Exact dimer ground states of a spin-½ chain with two dimers per cell

Each cell n ∈ ℤ has spins aₙ, bₙ, cₙ and dₙ of length ½ (ħ = 1), in that order. With Tₙ = aₙ + bₙ and Uₙ = cₙ + dₙ,

H = D + λV, D = Σₙ [0.5 Tₙ² + 0.5 Uₙ²], V = Σₙ [cₙ·Tₙ₊₁ + 2 dₙ·Tₙ].

Singlets on these dimers have energy 0. Bracket the range −λ₋ ≤ λ ≤ λ₊ in which no state is lower.

Bounds are rounded outwards (lower ones down, upper ones up). Percentages come from the printed bounds.

If C is a spin, or a sum of spins, outside a dimer of total spin T, and has length at most ℓ, then −r T²/2 ≤ C·T ≤ ℓ T²/2, with r = 1 for ℓ = ½ and ℓ + 1 otherwise, the triplet being the worst case. H ≥ 0 as long as each dimer's term in D pays for its terms in λV.

For λ > 0, the terms of V, grouped by dimer, obey (cₙ₋₁ + dₙ)·Tₙ + dₙ·Tₙ ≥ −(2 + 1) Tₙ²/2, so λ₊ ≥ 1/3. H is also the sum of the translates of

0.5 T₂² + 0.125 U₁² + 0.375 U₂² + λ[c₁·T₂ + 2 d₂·T₂],

which on c₁…d₂ first turns negative at |λ| = 0.5603 for total spin 0, 0.5347 for 1 and 0.9871 for 2 (and no sooner for any other), so λ₊ ≥ 0.534.

Any state with ⟨λV⟩ < 0 wins once |λ| > ⟨D⟩/|⟨V⟩|. Trial states that gained little or nothing are left out. As a product state that repeats every cell, couple b₁ with d₁ to a singlet, so that ⟨b₁·d₁⟩ = −3/4; likewise c₁ with a₂. Per cell this has ⟨D⟩ = 3/2 and ⟨V⟩ = −9/4, so λ₊ ≤ 2/3. The best state of a finite run, with singlets elsewhere, gives λ₊ ≤ 0.6363 on a₁…d₂ (total spin 0) and 0.5997 on c₁…d₃ (0). Matrix-product states of bond dimension χ give λ₊ ≤ 1.5803/2.8744 ≤ 0.5498 (χ = 4) and 1.5099/2.7691 ≤ 0.5453 (χ = 8). The shares printed above for c₁…d₂ are rounded, so its optimized bound below is higher. Sharing each term among its copies in a cluster, equally or optimally, gives these lower bounds on λ₊:

best cluster tried of each length | equal shares | optimized | short of 0.5453 by | time
c₁…d₂ | 0.529 | 0.5358 | 1.7% | 0.02 s
b₁…d₂ | 0.529 | 0.5358 | 1.7% | 0.02 s
b₁…a₃ | 0.529 | 0.5358 | 1.7% | 0.02 s
a₁…a₃ | 0.515 | 0.5358 | 1.7% | 0.04 s
a₁…b₃ | 0.484 | 0.5429 | 0.44% | 0.1 s
a₁…c₃ | 0.484 | 0.5429 | 0.44% | 0.4 s
a₁…d₃ | 0.520 | 0.5442 | 0.20% | 2 s

So 0.5442 ≤ λ₊ ≤ 0.5453. The lower bound comes from the row a₁…d₃, and the upper from the state with χ = 8, by separate certificates that are not printed.

For λ < 0, the terms of −V, grouped by dimer, obey −(cₙ₋₁ + dₙ)·Tₙ − dₙ·Tₙ ≥ −(1 + 1/2) Tₙ²/2, so λ₋ ≥ 2/3. H is also the sum of the translates of

0.5 T₂² + 0.25 U₁² + 0.25 U₂² + λ[c₁·T₂ + 2 d₂·T₂],

which on c₁…d₂ first turns negative at |λ| = 6.0998 for total spin 0, 0.86199 for 1, 1.0731 for 2 and 1.3333 for 3, so λ₋ ≥ 0.861.

As a product state that repeats every two cells, point a₁, b₁, d₁, c₂ up and c₁, a₂, b₂, d₂ down. Per cell this has ⟨D⟩ = 3/2 and ⟨V⟩ = 3/2, so λ₋ ≤ 1. Finite runs give λ₋ ≤ 0.9353 on c₁…d₃ (total spin 0). Matrix-product states give λ₋ ≤ 1.2994/1.4309 ≤ 0.9081 (χ = 4), 1.2689/1.4084 ≤ 0.901 (χ = 8) and 1.2654/1.4079 ≤ 0.8988 (χ = 16). The shares printed above for c₁…d₂ are rounded, so its optimized bound below is higher. Clusters give these lower bounds on λ₋:

best cluster tried of each length | equal shares | optimized | short of 0.8988 by | time
c₁…d₂ | 0.8619 | 0.865 | 3.8% | 0.03 s
b₁…d₂ | 0.8619 | 0.865 | 3.8% | 0.03 s
b₁…a₃ | 0.8619 | 0.865 | 3.8% | 0.04 s
a₁…a₃ | 0.761 | 0.865 | 3.8% | 0.07 s
a₁…b₃ | 0.747 | 0.886 | 1.4% | 0.2 s
a₁…c₃ | 0.747 | 0.886 | 1.4% | 0.5 s
a₁…d₃ | 0.806 | 0.8894 | 1.0% | 3 s

So 0.8894 ≤ λ₋ ≤ 0.8988. The lower bound comes from the row a₁…d₃, and the upper from the state with χ = 16, by separate certificates that are not printed.